Grand potential of free fermions on a three-dimensional net with coordination 4 and 6 at T = 1/4

The infinite net has sites A, B and C in each cell (r₁,r₂,r₃). The bonds are A–B, A–B(0,0,−1), A–C, A–C(0,1,0), A–C(0,0,−1), A–C(0,1,−1), B–C(1,0,0), B–C(1,0,−1) and their translates, where a bare letter means cell 0. Spinless fermions hop with the one-particle matrix h, whose elements are −1 on every bond, at zero chemical potential. With Boltzmann's constant 1, bound W = −T ln 2 − Ω, where Ω is the grand potential per site.

Bounds are rounded outwards (lower ones down, upper ones up), and the gaps between them come from the printed numbers.

Over h's eigenvalues ε, Ω = ⟨ε⟩/2 − T⟨ln 2cosh(ε/2T)⟩. So W is the mean of g(x) = (1/4) ln cosh(2√x) over the spectrum of x = h². As a sum of T ln(1 + x/ν²) over Matsubara frequencies ν, g has derivatives of alternating sign. The absolute entries of h map the site weights (4, 3, 4) to (22, 16, 22), at most 11/2 times as much, so x ≤ 121/4.

Summing the squares in a row of hᵏ gives the diagonal of h²ᵏ.
At A and C, h²: 6×1² = 6; h⁴: 6² + 2×3² + 5×2² + 10×1² = 84; h⁶: 4×15² + 2×12² + 4×5² + 2×4² + 16×3² + 16×1² = 1480; h⁸: 84² + 2×56² + 2×42² + 3×36² + 4×28² + 6×24² + 2×14² + 3×12² + 6×8² + 4×7² + 14×6² + 16×4² + 6×2² + 16×1² = 29540.
At B, h²: 4×1² = 4; h⁴: 4² + 6×2² + 8×1² = 48; h⁶: 4×12² + 4×4² + 16×3² + 16×1² = 800; h⁸: 48² + 4×36² + 2×32² + 8×24² + 2×12² + 6×8² + 16×6² + 16×4² + 4×2² + 16×1² = 15680.

For k = 0, 1, …, the moments mₖ = ⟨xᵏ⟩ begin 1, 16/3, 72, 3760/3, 24920, 538272, 12296592, 292397248. The means of (121/4 − x)xᵏ begin 299/12, 268/3, 2774/3, 38980/3, 215558, 3986136.

A Gauss, Radau or Lobatto rule replaces the spectrum by a few weighted nodes with the same moments up to order K, fixing none, one or both ends of x's range as nodes. The others are the roots of a polynomial that is orthogonal under the weight which vanishes at those ends. The rule integrates a Hermite interpolant of g, whose remainder has one sign, so rules with a node at 0 give lower bounds and the others upper bounds.
K = 1: Lobatto gives (299/363) g(0) + (64/363) g(121/4), so W ≥ 0.454.
   Gauss gives g(16/3), so W ≤ 0.982.
K = 2: Radau gives (49/81) g(0) + (32/81) g(27/2), so W ≥ 0.657.
   Radau gives 0.9344 g(1072/299) + 0.06556 g(121/4) ≈ 0.723 + 0.169, so W ≤ 0.892.
K = 3: Lobatto gives 0.5384 g(0) + 0.4337 g(1387/134) + 0.02790 g(121/4) ≈ 0 + 0.6225 + 0.0719, so W ≥ 0.694.
   Gauss, from the roots of 49x² − 978x + 1688, gives 0.7878 g(1.908) + 0.212168 g(18.0507) ≈ 0.4084 + 0.4139, so W ≤ 0.823.
K = 4: Radau, from the roots of 211x² − 6000x + 31415, gives 0.4650 g(0) + 0.4233 g(6.920) + 0.1117 g(21.52) ≈ 0 + 0.483 + 0.240, so W ≥ 0.723.
   Radau, from the roots of 90355x² − 1446882x + 1834376, gives 0.7200 g(1.388) + 0.26469 g(14.625) + 0.01530 g(121/4) ≈ 0.3010 + 0.4603 + 0.0394, so W ≤ 0.801.
K = 5: Lobatto, from the roots of 687891x² − 16294528x + 68608319, gives 0.4288 g(0) + 0.4064 g(5.477) + 0.15596 g(18.211) + 0.008840 g(121/4) ≈ 0 + 0.4051 + 0.3057 + 0.0228, so W ≥ 0.733.
   Gauss, from the roots of 43821x³ − 1544698x² + 12484221x − 10286576, gives 0.6394 g(0.9276) + 0.29272 g(10.723) + 0.06786 g(23.60) ≈ 0.2005 + 0.4285 + 0.1531, so W ≤ 0.783.

Gaps are relative to the last row's midpoint, W ≈ 0.757, and some odd K are skipped.
K | W ≥ | W ≤ | gap/W
6 | 0.742 | 0.775 | 4.4%
7 | 0.746 | 0.768 | 2.9%
8 | 0.750 | 0.765 | 2.0%
10 | 0.7543 | 0.7610 | 0.89%
12 | 0.7558 | 0.7591 | 0.44%
14 | 0.7565 | 0.7582 | 0.22%
These rules and 14 exact moments took 0.3 s. The high-temperature series begins 8/3 − 24 + 12032/27 − 96832/9 ≈ −10335, with growing terms. At K = 8, knowing only x ≤ 121/2 gives W ≤ 0.767, and having no ceiling W ≤ 0.768, which multiply the gap by 1.1 and 1.2.

Now reverse the hopping's sign on the B–C(1,0,0) bonds.
At A, h²: 6×1² = 6; h⁴: 6² + 2×3² + 2×2² + 10×1² = 72; h⁶: 4×13² + 2×10² + 12×3² + 2×2² + 24×1² = 1016.
At B, h²: 4×1² = 4; h⁴: 4² + 2×2² + 8×1² = 32; h⁶: 2×10² + 2×6² + 4×3² + 4×2² + 28×1² = 352.
At C, h²: 6×1² = 6; h⁴: 6² + 4×2² + 12×1² = 64; h⁶: 4×13² + 2×6² + 8×3² + 2×2² + 28×1² = 856.
The moments become 1, 16/3, 56, 2224/3, 33544/3, 181472, …, first differing at m₂. With the same K for both models, it takes K = 5 to prove that this lowers Ω, by W ≥ 0.800 against the old bound, W ≤ 0.783.